Forces and potentials from energy bounds for ¹Σ⁺ and ³Π in OH⁷⁺ at R = 0.4 bohr

Two electrons move in the continuum around fixed nuclei: O and H are a distance R apart, where R = 0.4. In atomic units Ĥ = h₁ + h₂ + 1/r₁₂, with h = −∇²/2 − 8/r_O − 1/r_H. Energies omit the nuclear repulsion, 8/0.4 = 20. The point group is C∞v, of whose rotations about the z axis only multiples of 45° are used to sort the states. In each of the sectors ¹Σ⁺ (totally symmetric) and ³Π (transforming like x), the levels are E₀ ≤ E₁ ≤ …, with each multiplet counted once. What does an enclosure of E₀ prove about the exact state?

Bounds are rounded outwards (lower ones and ρ down, upper ones up), and the factor 2λ + 2c − s is rounded up. Relative widths come from the printed numbers.

Certified lower bounds on the levels of h include −34.509 (1σ), −10.664 (2σ), −9.627 (1π), −9.217 (3σ), −4.524 (2π) and −4.354 (3π). Their sums bound the levels of Ĥ, as the repulsion is positive. Bazley's projection, 1/r₁₂ ≥ (Q r₁₂ Q)⁻¹ with Q spanned by the pairs of 43 orbitals, restores part of it:

sector | some low configurations without repulsion | Bazley's E₀ ≥ | Bazley's E₁ ≥
¹Σ⁺ | (1σ)² −69.018, 1σ 2σ −45.173, 1σ 3σ −43.726 | −64.486 | −43.076
³Π | 1σ 1π −44.136, 1σ 2π −39.033, 1σ 3π −38.863 | −42.326 | −38.109

A normalized ψ of K correlated Gaussians has λ = ⟨Ĥ⟩ and r = (Ĥ − λ)ψ. Even with half its kinetic energy, h is certified to stay above −68. So with T the electrons' kinetic energy and any s > 0, Ĥ + c ≥ (T + s)/2 for c = 136 + s/2. Given ρ ≤ E₁ and μ ≥ ⟨r|(Ĥ + c)⁻¹|r⟩, the weighted Temple inequality bounds λ − E₀ by ε = μ(ρ + c)/(ρ − λ). Where Bazley's bound on E₀ is closer, ε is the distance to that. The part χ of ψ orthogonal to the exact state lies above ρ and has ⟨χ|Ĥ − E₀|χ⟩ ≤ ε, so ‖χ‖² ≤ b = ε/(ρ − λ) and ⟨χ|T|χ⟩ ≤ τ = 2ε + (2λ + 2c − s)b. By hydrogen's inequality ⟨χ|1/r|χ⟩ ≤ ‖χ‖‖∇χ‖, its 1/r₁₂ is at most √(bτ), and its Σ1/r over both electrons twice that. For an operator A ≥ 0, √⟨A⟩ obeys the triangle inequality, so the exact mean lies between the two values (√⟨ψ|A|ψ⟩ ± √⟨χ|A|χ⟩)², once the larger is divided by 1 − b. Each step is rounded outwards, with μ covering the rounding of λ, and each ± has one more unit in its last digit for the rounding of the root before it.

¹Σ⁺ has ρ = −43.08, s = 50 and c = 161. Some smaller bases give:

K | λ | μ | ε | b | τ | √(T in ψ) ± √τ | exact T
16 | −64.1555 | 0.0110 | 0.0616 | 0.00293 | 0.545 | 7.701 ± 0.740 | [48, 72]
32 | −64.15946 | 0.000916 | 0.00513 | 0.000244 | 0.0454 | 7.701 ± 0.215 | [56.0, 62.7]
64 | −64.159785 | 4.87×10⁻⁵ | 0.000273 | 1.30×10⁻⁵ | 0.00242 | 7.7010 ± 0.0493 | [58.5, 60.1]

At K = 128 (9.9 s), λ = −64.1598007 and μ = 4.62×10⁻⁶. Rounding up, ε = 0.0000259, b = 0.0000259/21.0798007 = 1.23×10⁻⁶, τ = 2·0.0000259 + 143.69·1.23×10⁻⁶ = 0.000229 and √(bτ) = 1.68×10⁻⁵.

A | mean in ψ | its root ± √(bound in χ) | exact mean | relative width
T | 59.30532 | 7.7010 ± 0.0153 | [59.06, 59.55] | 0.83%
1/r₁₂ | 4.696044 | 2.16704 ± 0.00411 | [4.678, 4.714] | 0.77%
Σ1/r_O | 15.387940 | 3.92275 ± 0.00581 | [15.342, 15.434] | 0.60%
Σ1/r_H | 5.057646 | 2.24892 ± 0.00581 | [5.031, 5.084] | 1.0%

³Π has ρ = −38.11, s = 50 and c = 161 (its Gaussians also reach ³Φ, which Bazley's bound puts above −36.609). Some smaller bases give:

K | λ | μ | ε | b | τ | √(T in ψ) ± √τ | exact T
16 | −42.298 | 0.0110 | 0.028 | 0.00669 | 1.31 | 6.27 ± 1.16 | [26, 56]
32 | −42.3039 | 0.00132 | 0.0221 | 0.00527 | 1.04 | 6.27 ± 1.03 | [27, 54]
64 | −42.30445 | 0.000296 | 0.00868 | 0.00207 | 0.406 | 6.269 ± 0.639 | [31, 48]

At K = 128 (13 s), λ = −42.30454 and μ = 5.69×10⁻⁵. Rounding up, ε = 0.00167, b = 0.00167/4.19454 = 0.000399, τ = 2·0.00167 + 187.40·0.000399 = 0.0782 and √(bτ) = 0.00559.

A | mean in ψ | its root ± √(bound in χ) | exact mean | relative width
T | 39.3066 | 6.269 ± 0.281 | [35.8, 43.0] | 18%
1/r₁₂ | 1.75705 | 1.3255 ± 0.0749 | [1.56, 1.97] | 23%
Σ1/r_O | 9.9060 | 3.147 ± 0.107 | [9.2, 10.6] | 14%
Σ1/r_H | 4.1201 | 2.030 ± 0.107 | [3.69, 4.57] | 21%

The total energy E is E₀ ∈ [λ − ε, λ] plus the centres' own 20. The virial theorem gives the force on a uniform stretch, −R dE/dR = E + ⟨T⟩:

state | E | E + ⟨T⟩ | dE/dR | the frame tends to
¹Σ⁺ | [−44.1599, −44.1598] | [14.9001, 15.3902] | [−38.5, −37.2] | expand
³Π | [−22.3063, −22.3045] | [13.4937, 20.6955] | [−52, −33] | expand

The exact means are ordered as follows.
T: ³Π < ¹Σ⁺
1/r₁₂: ³Π < ¹Σ⁺
Σ1/r_O: ³Π < ¹Σ⁺
Σ1/r_H: ³Π < ¹Σ⁺